Bounds on the lowest ²Σ⁺ and ⁴Σ⁺ levels of BeLi⁴⁺ at R = 2.5 bohr

Three electrons move in the continuum around fixed nuclei: Be and Li are a distance R apart, where R = 2.5. In atomic units Ĥ = h₁ + h₂ + h₃ + 1/r₁₂ + 1/r₁₃ + 1/r₂₃, with h = −∇²/2 − 4/r_Be − 3/r_Li. Energies omit the nuclear repulsion, 12/2.5 = 4.8. The point group is C∞v, of whose rotations about the z axis only multiples of 45° are used to sort the states. In each of the sectors ²Σ⁺ (totally symmetric) and ⁴Σ⁺, the levels are E₀ ≤ E₁ ≤ …, with each multiplet counted once. Enclose E₀.

Bounds are rounded outwards (lower ones and ρ down, upper ones up). Percentage gaps come from the printed numbers.

The simplest bound unites the centres. With the hydrogen-like g_A = −∇²/2 − 7/r_A, h = (4/7)g_Be + (3/7)g_Li, so dropping the repulsion and filling each g's shells gives at least −55.125 for doublets (1s² 2s) and −36.75 for quartets (1s 2s 2p). The states of h below −1.16 are counted by the eigenvalues above 1 of its Birman–Schwinger kernel. Expanding that in 1300 Sturmians, with a bound on the rest, shows that eigenvalue number 29 is at most 0.989, so there are only 28: 10×σ + 5×π + 3×δ + φ. Gaussian orbitals |i⟩ approximate those, and 4×σ + 2×π more allow for correlation. Bounds on their residuals prove h ≥ Σ eᵢ|i⟩⟨i| − 1.16(1 − P), where P projects on all 36. These are the main ones used below, with their radius about the centre of charge, their mean inverse distance from each kind of centre (which shows where they sit) and their e:

orbital | √⟨r²⟩ | ⟨1/r_Be⟩ | ⟨1/r_Li⟩ | e
1σ | 1.15 | 4.00 | 0.40 | −9.211
2σ | 1.51 | 0.41 | 2.99 | −6.123
3σ | 1.16 | 0.95 | 0.72 | −3.606
1π | 1.57 | 0.96 | 0.44 | −3.198
4σ | 2.1 | 1.04 | 0.32 | −2.927
5σ | 2.6 | 0.34 | 0.80 | −2.312
6σ | 1.8 | 0.72 | 0.78 | −2.134
1δ | 2.3 | 0.49 | 0.40 | −1.927
1φ | 3.3 | 0.33 | 0.31 | −1.284

Without repulsion a configuration has its bare energy, the sum of its e. Bazley's projection restores part of the repulsion: by Cauchy–Schwarz, 1/r₁₂ is at least the operator that is (Q r₁₂ Q)⁻¹ on a set Q of orbital pairs and 0 elsewhere. One use of it is to split Ĥ into pairs, as half the sum of hᵢ + hⱼ + 2/rᵢⱼ. Each term is then above −14.523 (³Σ⁺) as a triplet and −14.527 (¹Σ⁺) as a singlet. That gives (3/4)(−14.523 − 14.527) ≥ −21.788 for doublets, which have on average 3/2 pairs of each kind, and (3/2)(−14.523) ≥ −21.785 for quartets, whose three pairs are all triplets. With the three projected repulsions kept together, a state with an electron outside P is only known to lie above the other two electrons' bound plus that electron's −1.16. That is a ceiling on the bounds, at −16.298 − 1.16 = −17.458 for doublets and −14.927 − 1.16 = −16.087 for quartets. With all pairs in Q, the sectors with the lowest bounds are:

sector | lowest configuration | bare | configurations | E₀ ≥
²Σ⁺ | (1σ)² 2σ | −9.211 − 9.211 − 6.123 = −24.545 | 1928 | −21.609
²Π | (1σ)² 1π | −9.211 − 9.211 − 3.198 = −21.620 | 2601 | −18.219
²Δ | (1σ)² 1δ | −9.211 − 9.211 − 1.927 = −20.349 | 1903 | ceiling
²Φ | (1σ)² 1φ | −9.211 − 9.211 − 1.284 = −19.706 | 1279 | ceiling
⁴Σ⁺ | 1σ 2σ 3σ | −9.211 − 6.123 − 3.606 = −18.940 | 784 | −17.188
⁴Π | 1σ 2σ 1π | −9.211 − 6.123 − 3.198 = −18.532 | 1217 | −16.907
⁴Δ | 1σ 2σ 1δ | −9.211 − 6.123 − 1.927 = −17.261 | 867 | ceiling
⁴Φ | 1σ 2σ 1φ | −9.211 − 6.123 − 1.284 = −16.618 | 583 | ceiling

The next bare energies in ²Σ⁺ are (1σ)² 3σ at −22.028, 1σ (2σ)² at −21.457 and (1σ)² 4σ at −21.349. The next bare energies in ⁴Σ⁺ are 1σ 2σ 4σ at −18.261, 1σ 2σ 5σ at −17.646 and 1σ 2σ 6σ at −17.468. With Q limited to pairs of the lowest orbitals (26 s in all), the ceiling and the first two levels' bounds are:

orbitals | ²Σ⁺ ceiling | E₀ ≥ | E₁ ≥ | ⁴Σ⁺ ceiling | E₀ ≥ | E₁ ≥
2 | −17.754 | −21.925 | −20.201 | −16.098 | −18.545 | −17.866
3 | −17.731 | −21.894 | −19.499 | −16.095 | −17.863 | −17.324
5 | −17.728 | −21.891 | −19.496 | −16.095 | −17.863 | −17.324
8 | −17.697 | −21.860 | −19.266 | −16.094 | −17.322 | −17.247
12 | −17.687 | −21.845 | −19.229 | −16.091 | −17.254 | −16.830
18 | −17.673 | −21.831 | −19.219 | −16.091 | −17.246 | −16.811
28 | −17.668 | −21.824 | −19.208 | −16.090 | −17.234 | −16.808
32 | −17.625 | −21.779 | −19.161 | −16.089 | −17.219 | −16.791
36 | −17.458 | −21.609 | −19.056 | −16.087 | −17.188 | −16.768

For a normalized ψ of K symmetrized correlated Gaussians, λ = ⟨Ĥ⟩ is an upper bound and r = (Ĥ − λ)ψ is the residual. If λ < ρ ≤ E₁, then (Ĥ − E₀)(Ĥ − ρ) ≥ 0, which gives Temple's E₀ ≥ λ − ‖r‖²/(ρ − λ). Even with half its kinetic energy, h is certified to stay above −19.7. So with T the electrons' kinetic energy and any s > 0, Ĥ + c ≥ (T + s)/2 for c = 59.1 + s/2. Dividing the product by Ĥ + c discounts the residual's short wavelengths, and gives the weighted bound E₀ ≥ λ − μ(ρ + c)/(ρ − λ) for a certified μ ≥ 2⟨r|(T + s)⁻¹|r⟩. Both norms are rounded up far enough to cover the rounding of λ.

²Σ⁺ has ρ = −19.056, s = 20 and c = 69.1:

K | λ | ‖r‖² | μ | Temple's bound | weighted bound | seconds
4 | −21.048 | 107 | 0.490 | −74.8 | −33.359 | 0.2
8 | −21.275 | 78.9 | 0.160 | −56.9 | −24.884 | 0.4
16 | −21.343 | 43.5 | 0.0394 | −40.4 | −22.206 | 1.0
32 | −21.358 | 20.5 | 0.00587 | −30.27 | −21.486 | 2.5
64 | −21.3608 | 10.5 | 0.00104 | −25.92 | −21.3834 | 8.5
128 | −21.36128 | 4.18 | 0.000123 | −23.18 | −21.36396 | 31
256 | −21.361324 | 2.44 | 2.32×10⁻⁵ | −22.42 | −21.361828 | 130

In the last row ρ − λ = 2.305324, so the weighted bound subtracts 2.32×10⁻⁵·50.044/2.305324 ≤ 0.000504.

⁴Σ⁺ has ρ = −16.768, s = 20 and c = 69.1:

K | λ | ‖r‖² | μ | Temple's bound | weighted bound | seconds
4 | −16.813 | 79.3 | 0.389 | −1779.1 | −469.195 | 0.3
8 | −16.999 | 49.4 | 0.101 | −230.9 | −39.881 | 0.6
16 | −17.088 | 45.2 | 0.0755 | −158.4 | −29.436 | 1.4
32 | −17.129 | 28.8 | 0.0278 | −97.0 | −21.159 | 3.3
64 | −17.143 | 15.6 | 0.00682 | −58.8 | −18.095 | 11
128 | −17.146 | 8.67 | 0.00144 | −40.1 | −17.346 | 37
256 | −17.1474 | 4.16 | 0.000248 | −28.2 | −17.1817 | 130

In the last row ρ − λ = 0.3794, so the weighted bound subtracts 0.000248·52.332/0.3794 ≤ 0.0343.

Here are the lower bounds together. In brackets is each one's gap to the best upper bound, relative to the ionization energy (the ion's ground energy, from a separate trial function, less this level's upper bound: −16.062 + 21.361 = 5.299 for ²Σ⁺) and the mean electron repulsion (1.704 for ⁴Σ⁺).

method | ²Σ⁺ | ⁴Σ⁺
united centres | −55.125 (637%) | −36.75 (1150%)
bare | −24.545 (60%) | −18.940 (105%)
pairs | −21.788 (8.1%) | −21.785 (272%)
Bazley, 36 orbitals | −21.609 (4.7%) | −17.188 (2.4%)
Temple | −22.42 (20%) | −28.2 (649%)
weighted | −21.361828 (0.0095%) | −17.1817 (2.0%)
E₀ ∈ | [−21.361828, −21.361324] | [−17.1817, −17.1474]

⁴Σ⁺ − ²Σ⁺ is in [4.179624, 4.214428], and the first row whose bound on ⁴Σ⁺ proves that order is "bare". Adding 4.8 for the centres puts ²Σ⁺ above −16.562, at least 1.535 above separated ground-state Be²⁺ + Li²⁺ (at most −(4 − 5/16)² − 9/2 ≤ −18.097, by a screened 1s² trial function). The lowest doublet is ²Σ⁺, as the same methods give ²Π ≥ −18.219 and at least −17.458 in every other sector. The lowest quartet is ⁴Σ⁺, as the same methods give ⁴Π ≥ −16.907 and at least −16.087 in every other sector. The last trial functions have these means, which are not bounds (Σ runs over the electrons or their pairs, and equivalent centres are averaged):

state | kinetic energy | r₁₂ | Σ1/rᵢⱼ | Σ1/r_Be | Σ1/r_Li
²Σ⁺ | 18.140 | 1.91 | 2.999 | 7.776 | 3.799
⁴Σ⁺ | 14.269 | 2.06 | 1.704 | 5.240 | 4.054